Testing a local energy checked on a grid for a quartic potential on the line

(a) A particle on the line has H = −d²/dx² + V with V = x⁴/2 + |x|³ + x²/2 (ħ²/2m = 1). E₀ is its lowest energy. The ground state has no node, so work among even states. By symmetry all formulas are written for x > 0. Let C be the least value of Hξ/ξ at x = 1/2, 1, 3/2 and 2, where ξ > 0 has −ξ′/ξ = x²/2 + x. Prove or refute the claim E₀ ≥ C.
(b) As in (a), with V = x⁴/2 + 4|x|³ + x²/2 and −ξ′/ξ = x² + x.
(c) As in (a), with V = x⁴/2 + 9|x|³ + x²/2 and −ξ′/ξ = 2x².

Bounds are rounded outwards (lower ones down, upper ones up), and in the proof C is rounded towards E₀. Gaps and percentages come from the rounded numbers as printed.

(a) The local energy is x⁴/2 + x³ + x²/2 + (x + 1) − (x⁴/4 + x³ + x²) = x⁴/4 − x²/2 + x + 1, with the values
  x = 1/2: 1/64 − 1/8 + 1/2 + 1 = 89/64
  x = 1: 1/4 − 1/2 + 1 + 1 = 7/4
  x = 3/2: 81/64 − 9/8 + 3/2 + 1 = 169/64
  x = 2: 4 − 2 + 2 + 1 = 5
so C = 89/64 > 1.3906. But as x → 0 it tends to 1, which is lower, so Barta's inequality with ξ does not give C.

The state ψ = e^(−a²x²/2) has ⟨xⁿ⁺²⟩/⟨xⁿ⟩ = (n + 1)/(2a²) and ⟨x⟩ = 1/(√π·a), and kinetic energy a²/2. So ⟨H⟩ = a²/2 + 3/(8a⁴) + 1/(√π·a³) + 1/(4a²), which has a minimum near a = 1.28, and a = 5/4 gives E₀ ≤ 25/32 + 96/625 + 64/(125√π) + 4/25 < 1.3838. That is less than C, so the claim is false.

A valid lower bound. For real W(x), integrating ‖ψ′ + Wψ‖² by parts gives H = A†A + U, with A = d/dx + W and U = V + W′ − W² (W(0) = 0 leaves no boundary term). As A†A ≥ 0, E₀ ≥ inf U, and a number lies under U if the difference can be written with no negative term. With W = bx² + ax, U = (1/2 − b²)x⁴ + (1 − 2ab)x³ + (1/2 − a²)x² + 2bx + a, and inf U is largest near a = 1.30 and b = 0.294. For W = x²/4 + 13x/10,
  W′ = x/2 + 13/10 and W² = x⁴/16 + 13x³/20 + 169x²/100
  U = 7x⁴/16 + 7x³/20 − 119x²/100 + x/2 + 13/10
  U − 32/25 = 7x⁴/16 + 7x³/20 − 119x²/100 + x/2 + 1/50 = (x − 3/4)²(7x²/16 + 664x/675 + 8/225) + 487x³/21600 + x²/256 ≥ 0
so E₀ ≥ 32/25 = 1.28.

So 1.2800 ≤ E₀ ≤ 1.3838, a gap of 7.6% of the zero-point energy. Numerically (uncertified) E₀ ≈ 1.37126. On the same scale the lower bound misses it by 6.7%, and the upper by 0.91%. C ≈ 1.39063 lies above the numerical E₀ by 1.4% of that scale.

(b) The local energy is x⁴/2 + 4x³ + x²/2 + (2x + 1) − (x⁴ + 2x³ + x²) = −x⁴/2 + 2x³ − x²/2 + 2x + 1, with the values
  x = 1/2: −1/32 + 1/4 − 1/8 + 1 + 1 = 67/32
  x = 1: −1/2 + 2 − 1/2 + 2 + 1 = 4
  x = 3/2: −81/32 + 27/4 − 9/8 + 3 + 1 = 227/32
  x = 2: −8 + 16 − 2 + 4 + 1 = 11
so C = 67/32 > 2.093. But as x → 0 it tends to 1, which is lower, so Barta's inequality with ξ does not give C.

The state ψ = e^(−a²x²/2) has ⟨xⁿ⁺²⟩/⟨xⁿ⟩ = (n + 1)/(2a²) and ⟨x⟩ = 1/(√π·a), and kinetic energy a²/2. So ⟨H⟩ = a²/2 + 3/(8a⁴) + 4/(√π·a³) + 1/(4a²), which has a minimum near a = 1.53, and a = 3/2 gives E₀ ≤ 9/8 + 2/27 + 32/(27√π) + 1/9 < 1.979. That is less than C, so the claim is false.

A valid lower bound. With W = bx² + ax, U = (1/2 − b²)x⁴ + (4 − 2ab)x³ + (1/2 − a²)x² + 2bx + a, and inf U is largest near a = 1.88 and b = 0.524. For W = x²/2 + 15x/8,
  W′ = x + 15/8 and W² = x⁴/4 + 15x³/8 + 225x²/64
  U = x⁴/4 + 17x³/8 − 193x²/64 + x + 15/8
  U − 15/8 = x⁴/4 + 17x³/8 − 193x²/64 + x = x(x − 1/2)²(x/4 + 103/896) + (2025/896)x(x − 59/90)² ≥ 0
so E₀ ≥ 15/8 = 1.875.

So 1.875 ≤ E₀ ≤ 1.979, a gap of 5.3% of the zero-point energy. Numerically (uncertified) E₀ ≈ 1.9648. On the same scale the lower bound misses it by 4.6%, and the upper by 0.72%. C ≈ 2.0938 lies above the numerical E₀ by 6.6% of that scale.

(c) The local energy is x⁴/2 + 9x³ + x²/2 + 4x − 4x⁴ = −7x⁴/2 + 9x³ + x²/2 + 4x, with the values
  x = 1/2: −7/32 + 9/8 + 1/8 + 2 = 97/32
  x = 1: −7/2 + 9 + 1/2 + 4 = 10
  x = 3/2: −567/32 + 243/8 + 9/8 + 6 = 633/32
  x = 2: −56 + 72 + 2 + 8 = 26
so C = 97/32 > 3.031. But as x → 0 it tends to 0, which is lower, so Barta's inequality with ξ does not give C.

The state ψ = e^(−a²x²/2) has ⟨xⁿ⁺²⟩/⟨xⁿ⟩ = (n + 1)/(2a²) and ⟨x⟩ = 1/(√π·a), and kinetic energy a²/2. So ⟨H⟩ = a²/2 + 3/(8a⁴) + 9/(√π·a³) + 1/(4a²), which has a minimum near a = 1.76, and a = 5/3 gives E₀ ≤ 25/18 + 243/5000 + 243/(125√π) + 9/100 < 2.625. That is less than C, so the claim is false.

A valid lower bound. With W = bx² + ax, U = (1/2 − b²)x⁴ + (9 − 2ab)x³ + (1/2 − a²)x² + 2bx + a, and inf U is largest near a = 2.47 and b = 0.707. For W = 7x²/10 + 49x/20,
  W′ = 7x/5 + 49/20 and W² = 49x⁴/100 + 343x³/100 + 2401x²/400
  U = x⁴/100 + 557x³/100 − 2201x²/400 + 7x/5 + 49/20
  U − 49/20 = x⁴/100 + 557x³/100 − 2201x²/400 + 7x/5 = x(x − 1/2)²(x/100 + 279/50) + 3x²/40 + x/200 ≥ 0
so E₀ ≥ 49/20 = 2.45.

So 2.450 ≤ E₀ ≤ 2.625, a gap of 6.8% of the zero-point energy. Numerically (uncertified) E₀ ≈ 2.5860. On the same scale the lower bound misses it by 5.3%, and the upper by 1.5%. C ≈ 3.0313 lies above the numerical E₀ by 17% of that scale.